Testing eight moments of three qubits

X, Y, Z are Pauli matrices. Does any state have these means?
  (a) ⟨X₁⟩ = −0.4, ⟨Z₃⟩ = 0.4, ⟨X₁Z₃⟩ = −0.2, ⟨X₂X₃⟩ = 0.2, ⟨Y₁Y₂⟩ = 0.4, ⟨X₁X₂X₃⟩ = −0.8, ⟨Y₁Y₂Z₃⟩ = 0.5, ⟨Y₁Z₂Y₃⟩ = 0.4
  (b) ⟨X₁⟩ = −0.3, ⟨Z₃⟩ = 0.7, ⟨X₁Z₃⟩ = −0.3, ⟨X₂X₃⟩ = −0.6, ⟨Y₁Y₂⟩ = 0.7, ⟨X₁X₂X₃⟩ = 0.3, ⟨Y₁Y₂Z₃⟩ = 0.4, ⟨Y₁Z₂Y₃⟩ = −0.3
  (c) ⟨X₁⟩ = 0.5, ⟨Z₃⟩ = −0.1, ⟨X₁Z₃⟩ = 0.1, ⟨X₂X₃⟩ = 0.4, ⟨Y₁Y₂⟩ = −0.1, ⟨X₁X₂X₃⟩ = 0.2, ⟨Y₁Y₂Z₃⟩ = 0.4, ⟨Y₁Z₂Y₃⟩ = −0.7
  (d) ⟨X₁⟩ = −0.6, ⟨Z₃⟩ = −0.2, ⟨X₁Z₃⟩ = 0.2, ⟨X₂X₃⟩ = −1, ⟨Y₁Y₂⟩ = −0.5, ⟨X₁X₂X₃⟩ = 0.7, ⟨Y₁Y₂Z₃⟩ = 0, ⟨Y₁Z₂Y₃⟩ = 0.2

(a) For A = x₁ + x₂·Y₁Y₂ + x₃·Z₃ + x₄·X₁Z₃ + x₅·iX₂Y₃ with real x, every state has ⟨A†A⟩ = xᵀMx ≥ 0. Here Mᵢⱼ is the real part of ⟨Oᵢ†Oⱼ⟩, for the operators O in A:
  M₁₁ = 1; M₁₂ = ⟨Y₁Y₂⟩; M₁₃ = ⟨Z₃⟩; M₁₄ = ⟨X₁Z₃⟩; M₁₅ = 0
  M₂₂ = 1; M₂₃ = ⟨Y₁Y₂Z₃⟩; M₂₄ = 0; M₂₅ = ⟨Y₁Z₂Y₃⟩
  M₃₃ = 1; M₃₄ = ⟨X₁⟩; M₃₅ = ⟨X₂X₃⟩
  M₄₄ = 1; M₄₅ = ⟨X₁X₂X₃⟩
  M₅₅ = 1
With the given numbers, M = [[1, 0.4, 0.4, −0.2, 0], [0.4, 1, 0.5, 0, 0.4], [0.4, 0.5, 1, −0.4, 0.2], [−0.2, 0, −0.4, 1, −0.8], [0, 0.4, 0.2, −0.8, 1]]. No principal 2 × 2 minor is negative. Completing squares,
  10xᵀMx = (2/5)(5x₁ + 2x₂ + 2x₃ − x₄)² + (2/5)(2x₂ + x₃ − 4x₄ + 5x₅)² + (1/5)(5x₂ − 2x₃ + 4x₄)² + (1/45)(9x₂ + 23x₃)² − (41/9)x₃².

The squared forms are independent, so a negative coefficient makes xᵀMx negative for some x, and no state has these means. For example, A = 1 − 2Y₁Y₂ + Z₃ + 3X₁Z₃ + 3iX₂Y₃ demands 24 − 4⟨Y₁Y₂⟩ + 2⟨Z₃⟩ + 6⟨X₁Z₃⟩ − 4⟨Y₁Y₂Z₃⟩ − 12⟨Y₁Z₂Y₃⟩ + 6⟨X₁⟩ + 6⟨X₂X₃⟩ + 18⟨X₁X₂X₃⟩ ≥ 0, but 24 − 4·0.4 + 2·0.4 + 6·(−0.2) − 4·0.5 − 12·0.4 + 6·(−0.4) + 6·0.2 + 18·(−0.8) = −0.4.

(b) With the given numbers, M = [[1, 0.7, 0.7, −0.3, 0], [0.7, 1, 0.4, 0, −0.3], [0.7, 0.4, 1, −0.3, −0.6], [−0.3, 0, −0.3, 1, 0.3], [0, −0.3, −0.6, 0.3, 1]]. Completing squares,
  10xᵀMx = (1/10)(10x₁ + 7x₂ + 7x₃ − 3x₄)² + (1/10)(−3x₂ − 6x₃ + 3x₄ + 10x₅)² + (3/50)(−9x₂ + 5x₃ + 3x₄)² + (1/19150)(231x₂ + 383x₄)² − (1320/383)x₂².

No state has these means: A = 3 − 2Y₁Y₂ − 2Z₃ + X₁Z₃ − 2iX₂Y₃ demands 22 − 12⟨Y₁Y₂⟩ − 12⟨Z₃⟩ + 6⟨X₁Z₃⟩ + 8⟨Y₁Y₂Z₃⟩ + 8⟨Y₁Z₂Y₃⟩ − 4⟨X₁⟩ + 8⟨X₂X₃⟩ − 4⟨X₁X₂X₃⟩ ≥ 0, but 22 − 12·0.7 − 12·0.7 + 6·(−0.3) + 8·0.4 + 8·(−0.3) − 4·(−0.3) + 8·(−0.6) − 4·0.3 = −0.6.

(c) With the given numbers, M = [[1, −0.1, −0.1, 0.1, 0], [−0.1, 1, 0.4, 0, −0.7], [−0.1, 0.4, 1, 0.5, 0.4], [0.1, 0, 0.5, 1, 0.2], [0, −0.7, 0.4, 0.2, 1]]. Completing squares,
  10xᵀMx = (1/10)(10x₁ − x₂ − x₃ + x₄)² + (1/10)(−7x₂ + 4x₃ + 2x₄ + 10x₅)² + (1/500)(50x₂ + 67x₃ + 15x₄)² + (1/90500)(229x₃ + 905x₄)² − (1138/905)x₃².

No state has these means: A = 2Y₁Y₂ − 2Z₃ + X₁Z₃ + 2iX₂Y₃ demands 13 − 8⟨Y₁Y₂Z₃⟩ + 8⟨Y₁Z₂Y₃⟩ − 4⟨X₁⟩ − 8⟨X₂X₃⟩ + 4⟨X₁X₂X₃⟩ ≥ 0, but 13 − 8·0.4 + 8·(−0.7) − 4·0.5 − 8·0.4 + 4·0.2 = −0.2.

(d) With the given numbers, M = [[1, −0.5, −0.2, 0.2, 0], [−0.5, 1, 0, 0, 0.2], [−0.2, 0, 1, −0.6, −1], [0.2, 0, −0.6, 1, 0.7], [0, 0.2, −1, 0.7, 1]]. Completing squares,
  10xᵀMx = (1/10)(−5x₁ + 10x₂ + 2x₅)² + (2/5)(−x₁ + 5x₃ − 3x₄ − 5x₅)² + (1/160)(4x₁ + 32x₄ + 5x₅)² + (1/448)(56x₁ − 9x₅)² − (1651/2240)x₅².

No state has these means: A = 1 + 3Z₃ − X₁Z₃ + 4iX₂Y₃ demands 27 + 6⟨Z₃⟩ − 2⟨X₁Z₃⟩ − 6⟨X₁⟩ + 24⟨X₂X₃⟩ − 8⟨X₁X₂X₃⟩ ≥ 0, but 27 + 6·(−0.2) − 2·0.2 − 6·(−0.6) + 24·(−1) − 8·0.7 = −0.6.